Bazley's bounds for two charged anyons with statistics parameter 1/2 in a trap

Two anyons in a plane gain the phase exp(iπα), α = 1/2, on exchange, and their wavefunction vanishes at contact. They have H = ½(p₁² + p₂² + r₁² + r₂²) + V in oscillator units, with V = 0.8/r at distance r. E is the third level with relative angular momentum α and an unexcited centre of mass.

Bounds are rounded outwards (lower ones down, upper ones up). Gaps and other percentages come from the printed numbers.

Write the state as f(r) times the free r^(1/2) exp(−r²/4). On f, H = 5/2 + K + V, and means ⟨…⟩ have the weight r² exp(−r²/2). Here Krᵏ = k rᵏ − k(k + 1) rᵏ⁻², so Kr² = −6 + 2r² and Kr⁴ = −20r² + 4r⁴. ⟨Krᵏ⟩ = 0 and ⟨r⟩ = μ = 2√(2/π) ≈ 1.595769 give ⟨r²⟩ = 3, ⟨r³⟩ = 4μ, ⟨r⁴⟩ = 15, ⟨r⁵⟩ = 24μ, ⟨r⁶⟩ = 105, ⟨r⁷⟩ = 192μ, ⟨r⁸⟩ = 945 and ⟨r⁹⟩ = 1920μ.

K has eigenfunctions f₀ = 1, f₁ = 1 − (1/3)r² and f₂ = 1 − (2/3)r² + (1/15)r⁴, at 0, 2 and 4, and ⟨f₁²⟩ = ⟨1 − (2/3)r² + (1/9)r⁴⟩ = 1 − 2 + 5/3 = 2/3 and ⟨f₂²⟩ = ⟨1 − (4/3)r² + (26/45)r⁴ − (4/45)r⁶ + (1/225)r⁸⟩ = 1 − 4 + 26/3 − 28/3 + 21/5 = 8/15. If P projects on the first n, Schwarz's inequality gives Bazley's V ≥ P(PV⁻¹P)⁻¹P. K plus this smaller operator is an n × n matrix with all other levels untouched, so its levels are lower bounds. V⁻¹ = r/0.8 needs
⟨f₀|r|f₀⟩ = ⟨r⟩ = μ
⟨f₀|r|f₁⟩ = ⟨r − (1/3)r³⟩ = μ − (4/3)μ = −(1/3)μ
⟨f₁|r|f₁⟩ = ⟨r − (2/3)r³ + (1/9)r⁵⟩ = μ − (8/3)μ + (8/3)μ = μ
⟨f₀|r|f₂⟩ = ⟨r − (2/3)r³ + (1/15)r⁵⟩ = μ − (8/3)μ + (8/5)μ = −(1/15)μ
⟨f₁|r|f₂⟩ = ⟨r − r³ + (13/45)r⁵ − (1/45)r⁷⟩ = μ − 4μ + (104/15)μ − (64/15)μ = −(1/3)μ
⟨f₂|r|f₂⟩ = ⟨r − (4/3)r³ + (26/45)r⁵ − (4/45)r⁷ + (1/225)r⁹⟩ = μ − (16/3)μ + (208/15)μ − (256/15)μ + (128/15)μ = μ.
Normalized, V⁻¹ ≈ [[1.995, −0.8143, −0.1821], [−0.8143, 2.992, −1.115], [−0.1821, −1.115, 3.740]], which is inverted before rounding.
For n = 3, inverting and adding K gives [[0.587, 0.192, 0.086], [0.192, 2.439, 0.140], [0.086, 0.140, 4.313]], with third eigenvalue 4.326 < 6, so E − 5/2 ≥ 4.326.

Rayleigh–Ritz in the same functions gives upper bounds. Here are the bounds on E − 5/2, with gaps relative to V's shift of this level, about 0.462.
n | lower | upper | gap
3 | 4.326 | 4.520 | 42%
4 | 4.383 | 4.479 | 21%
8 | 4.432 | 4.466 | 7.4%
16 | 4.449 | 4.463 | 3.0%
32 | 4.4559 | 4.4624 | 1.4%
The last step divides the gap by 3.0/1.4 ≈ 2.1 ≈ 2^1.1, and 95% of the rest is the lower bound's, measured from the middle of the final enclosure. Even functions miss the cusp f′(0)/f(0) = 2/5. Inner projections and Rayleigh–Ritz on 8 powers of r, odd ones included (30 ms), give 4.462069223 ≤ E − 5/2 ≤ 4.462069236. Altogether 6.962069223 ≤ E ≤ 6.962069236.